A static Holstein distortion of the t–J model on the orthogonal-dimer chain at n = 7/8

Spin-½ electrons move on an infinite one-dimensional lattice with sites A, B, C, D, E, F, G and L in each cell, and the operators c are projected so that no site is doubly occupied. Each cell's bonds, with the far end's cell offset in brackets, are of three types:
  α (sides): A–B, A–C, B–D, C–D, E–F, E–G, F–L, G–L, with t = −1, J = 2
  β (dimers): B–C, F–G, with t = −0.5, J = 0.5
  γ (dimers): D–E, L–A(1), with t = −0.5, J = 0.5
Each site has three bonds.

  H = Σ_bonds [−t T_ij + J(S_i·S_j − (1/4) n_i n_j)],

with T_ij = Σ_σ (c†_iσ c_jσ + h.c.), n_i = n_i↑ + n_i↓ and S_i the spin at i. There are n = 7/8 electrons per site, or 7 per cell, and e is the ground-state energy per site. A static distortion adds u n_i to H on A and D, and subtracts it on E and L, at an elastic cost Ku² per site, with |u| ≤ 4. For which K does the minimum of Φ = e(u) + Ku² provably lie at u ≠ 0, and where?

Bounds on e, Φ and |u| are rounded outwards (lower ones down, upper ones up), and the limits on K down; a tiny safety margin can shift even round values. Gaps come from the printed numbers.

Lower bounds come from Anderson's argument. In a symmetry-averaged state equivalent terms have equal means, so one cell of H − μ Σ n_i has the same mean as any cluster operator h with the same total coefficient for each type of term. That mean is at least the lowest level of h over all particle numbers, or the sum of these if several clusters share h. The equivalent sites are A ~ D ~ E ~ L and B ~ C ~ F ~ G. At u ≠ 0 only the symmetries that keep the distortion count, so some types split. The coefficients are optimized on the sites B0 C0 D0 E0 F0 (I) and D0 E0 F0 G0 L0 (II), and then on A0 B0 C0 D0 E0 F0 G0 L0 A1 B1, there with T_ij and S_i·S_j allowed on further pairs, in 14 s a point. Sites are named by position, so B1 is site B of cell 1. Upper bounds are from matrix-product states of bond dimension up to 56. The gap between the two is given relative to the energy 0.9609 that the undistorted trial state gains over uncorrelated sites, filled at random. At u = 0 these have energy −0.4307.

At u = 0, with sites numbered from 1 as listed, the coefficients on five sites, at μ = −1.111, round to
  h on I = −0.001 n_5.
  h on II = 4.54(T_23 + T_24)/2 + 3.46(T_35 + T_45)/2 + T_34 + T_12 + 11.941(S_2·S_3 + S_2·S_4)/2 + 4.059(S_3·S_5 + S_4·S_5)/2 + S_3·S_4 + S_1·S_2 − 3.442(n_2 n_3 + n_2 n_4)/2 − 0.558(n_3 n_5 + n_4 n_5)/2 − 0.25 n_3 n_4 − 0.25 n_1 n_2 + 0.008 n_1 + 4.354 n_2 + 0.082 n_5 + 4.445(n_3 + n_4)/2.
With 0, 1, 2, … electrons the lowest levels are about 0.000, −0.001, −0.001, −0.001, −0.001, −0.001 on I; 0.00, −1.80, −3.393, −3.393, −3.394, −3.394 on II. The proved minima give e ≥ [−0.0011 − 3.3942 − 1.111 × 7]/8 ≥ −1.3966.

At u = 2, the coefficients on five sites, at μ = 0.46, round to
  h on I = 4(T_13 + T_23)/2 + 0.82 T_45 + 0.5 T_12 + 0.57 T_34 + 8(S_1·S_3 + S_2·S_3)/2 + 0.5 S_1·S_2 + 0.45 S_3·S_4 − 2(n_1 n_3 + n_2 n_3)/2 − 0.73 n_4 n_5 − 0.125 n_1 n_2 + 0.3 n_3 n_4 + 2.54 n_3 − 4.14 n_4 − 0.92(n_1 + n_2)/2 + 0.35 n_5.
  h on II = 1.86(T_23 + T_24)/2 + 1.32(T_35 + T_45)/2 + 0.43 T_12 + 0.5 T_34 + 6.11(S_2·S_3 + S_2·S_4)/2 + 1.89(S_3·S_5 + S_4·S_5)/2 + 0.55 S_1·S_2 + 0.5 S_3·S_4 − 1.46(n_2 n_3 + n_2 n_4)/2 + 0.19(n_3 n_5 + n_4 n_5)/2 − 0.55 n_1 n_2 − 0.125 n_3 n_4 + 0.54 n_1 − 1.21 n_2 + 0.43 n_5 − 1.27(n_3 + n_4)/2.
The levels are about 0.00, −4.35, −6.17, −8.42, −8.647, −8.645 on I; 0.00, −2.25, −5.40, −7.318, −7.356, −7.350 on II. The proved minima give e ≥ [−8.6467 − 7.3561 + 0.46 × 7]/8 ≥ −1.5979. A separate certificate, not shown, has less rounded coefficients, and its own minima over all particle numbers give −1.5972.

The table's other lower bounds, including all those on 10 sites, come from separate certificates that are not shown. Unless stated otherwise, what follows uses the better lower bound in each row.
u | lower bound, 5 sites | lower bound, 10 sites | upper bound | gap
0 | −1.3966 | −1.3921 | −1.3916 | 0.052%
0.25 | −1.4686 | −1.4081 | – | –
0.5 | −1.4841 | −1.4250 | −1.4244 | 0.062%
1 | −1.5181 | −1.4615 | −1.4611 | 0.042%
1.5 | −1.5559 | −1.5017 | −1.5014 | 0.031%
2 | −1.5972 | −1.5453 | −1.5450 | 0.031%
2.5 | −1.6415 | −1.5919 | −1.5916 | 0.031%
3 | −1.6885 | −1.6412 | −1.6409 | 0.031%
4 | −1.7891 | −1.7461 | – | –

The lattice distorts if some trial state has Φ below the lower bound at u = 0:
  u = 0.5: (−1.3921 + 1.4244)/0.5² proves it for K < 0.129
  u = 1: (−1.3921 + 1.4611)/1² proves it for K < 0.069
  u = 1.5: (−1.3921 + 1.5014)/1.5² proves it for K < 0.048
  u = 2: (−1.3921 + 1.5450)/2² proves it for K < 0.038
  u = 2.5: (−1.3921 + 1.5916)/2.5² proves it for K < 0.031
  u = 3: (−1.3921 + 1.6409)/3² proves it for K < 0.027
So u ≠ 0 for every K < 0.129. The bound from five sites would reach K < 0.111. If the trial energy at u = 0 were exact, the limit would be 0.131.

A symmetry reverses u, and e is concave in u since H is linear in it. So between grid points e lies above the chords of the lower bounds. At K = 0.1 the best trial state has Φ ≤ −1.4244 + 0.1 × 0.5² ≤ −1.3994.
range of u | slope of the chord | Φ is at least | verdict
0 to 0.25 | −0.064 | −1.4019 | possible
0.25 to 0.5 | −0.0676 | −1.4027 | possible
0.5 to 1 | −0.073 | −1.4000 | possible
1 to 1.5 | −0.0804 | −1.3615 | excluded
1.5 to 2 | −0.0872 | −1.2767 | excluded
2 to 2.5 | −0.0932 | −1.1453 | excluded
2.5 to 3 | −0.0986 | −0.9669 | excluded
3 to 4 | −0.1049 | −0.7412 | excluded
Solving for the crossings, and rounding outwards, leaves 0.14 ≤ |u| ≤ 0.53.

At K = 0.071, u = 0.5 gives Φ ≤ −1.4066, which leaves 0.37 ≤ |u| ≤ 0.62. At K = 0.2, u = 0 gives Φ ≤ −1.3916, which leaves |u| ≤ 0.34. At K = 0.6, u = 0 gives Φ ≤ −1.3916, which leaves |u| ≤ 0.12.